Two electrons in a double well, in one dimension

Two electrons (ħ = m = 1) move in the continuum on the whole line, in the potential v(x) = −2/cosh²(x + 1.25) − 2/cosh²(x − 1.25). They have the softened Coulomb repulsion w(r) = 1/√(r² + 0.0625). E is the lowest singlet, and E′ the lowest triplet.

Bounds, including those on v and orbital energies, are rounded outwards (lower ones down, upper ones up). Gaps come from the printed numbers.

Cutting the line at ±7 with Neumann conditions can only lower E, and v ≥ −0.001 outside. With one or two electrons out there, their repulsion dropped and the rest bounded as below, the energy is at least −1.470 − 0.001 = −1.471 or −2 × 0.001 = −0.002. So a lower bound for |x| < 7 holds on the whole line, up to −1.471.

Inside the cuts, orbitals 1 to 5 have energies of at least −1.470, −1.158, −0.290, −0.002, 0.063. Dropping w gives E ≥ −2 × 1.470 = −2.940.

A preliminary trial state gives E ≤ −2.2. Bazley's inequality w ≥ P[P(w + c)⁻¹P]⁻¹P − c holds for any projection P and shift c > 0. If P keeps the orbital products with energy under the cutoff −2.2 + c, all others stay at or above −2.2, and a finite matrix gives the bound. For the orbitals (1,1) alone, ⟨w⟩ ≈ 1.249 would become 1/0.6308 − 0.7 ≈ 0.885 at c = 0.7. The cutoff −1.5 keeps (1,1), (1,2), (1,3) and (2,2), where 1/(w + 0.7) ≈ [[0.631, 0, −0.101, −0.188], [0, 0.492, 0, 0], [−0.101, 0, 0.701, 0.124], [−0.188, 0, 0.124, 0.690]]. From unrounded entries and orbital energies, H becomes [[−1.895, 0, 0.172, 0.444], [0, −1.295, 0, 0], [0.172, 0, −0.969, −0.220], [0.444, 0, −0.220, −1.403]], which gives −2.212. The best trial state's main configurations in the first eight orbitals have these uncertified weights.
orbitals | energy | in that matrix's lowest state | in the best trial state (hard-wall orbitals)
(1,1) | −2 × 1.470 = −2.940 | 0.6932 | 0.6660
(2,2) | −2 × 1.158 = −2.316 | 0.2642 | 0.2827
(1,3) | −1.470 − 0.290 = −1.760 | 0.0426 | 0.0484
(1,5) | −1.470 + 0.063 = −1.407 | left out | 0.0010
(3,3) | −2 × 0.290 = −0.580 | left out | 0.0009
all others | – | under 0.0005 | 0.0010

Rayleigh–Ritz with walls at ±7 gives upper bounds, and gaps are relative to w's effect, 0.735.
c | cutoff | Neumann states | lower | upper | gap | time
0.7 | −1.5 | 4 | −2.212 | −2.196 | 2.2% | 40 ms
1.5 | −0.7 | 13 | −2.2079 | −2.1993 | 1.2% | 40 ms
3 | 0.8 | 36 | −2.2060 | −2.2030 | 0.41% | 40 ms
10 | 7.8 | 155 | −2.20483 | −2.20441 | 0.057% | 70 ms
30 | 27.8 | 480 | −2.204669 | −2.204625 | 0.0060% | 0.30 s
So −2.204669 ≤ E ≤ −2.204625. Removing one electron leaves one electron in [−1.46984, −1.46983], costing 0.734785 to 0.734839.

The same method encloses the other state.
state | bound without w (inside the cuts) | main orbitals and weight | lower | upper | minus E
lowest triplet | −2.628 | (1,2), 98% | −2.168138 | −2.168124 | [0.036487, 0.036545]

Other repulsions give:
w | E | E′ − E
0.1/√(r² + 0.0625) | [−2.82292, −2.82291] | [0.24490, 0.24493]
0.25/√(r² + 0.0625) | [−2.67596, −2.67592] | [0.16979, 0.16984]
0.5/√(r² + 0.0625) | [−2.48572, −2.48566] | [0.09588, 0.09596]
1.5/√(r² + 0.0625) | [−1.97494, −1.97490] | [0.01626, 0.01633]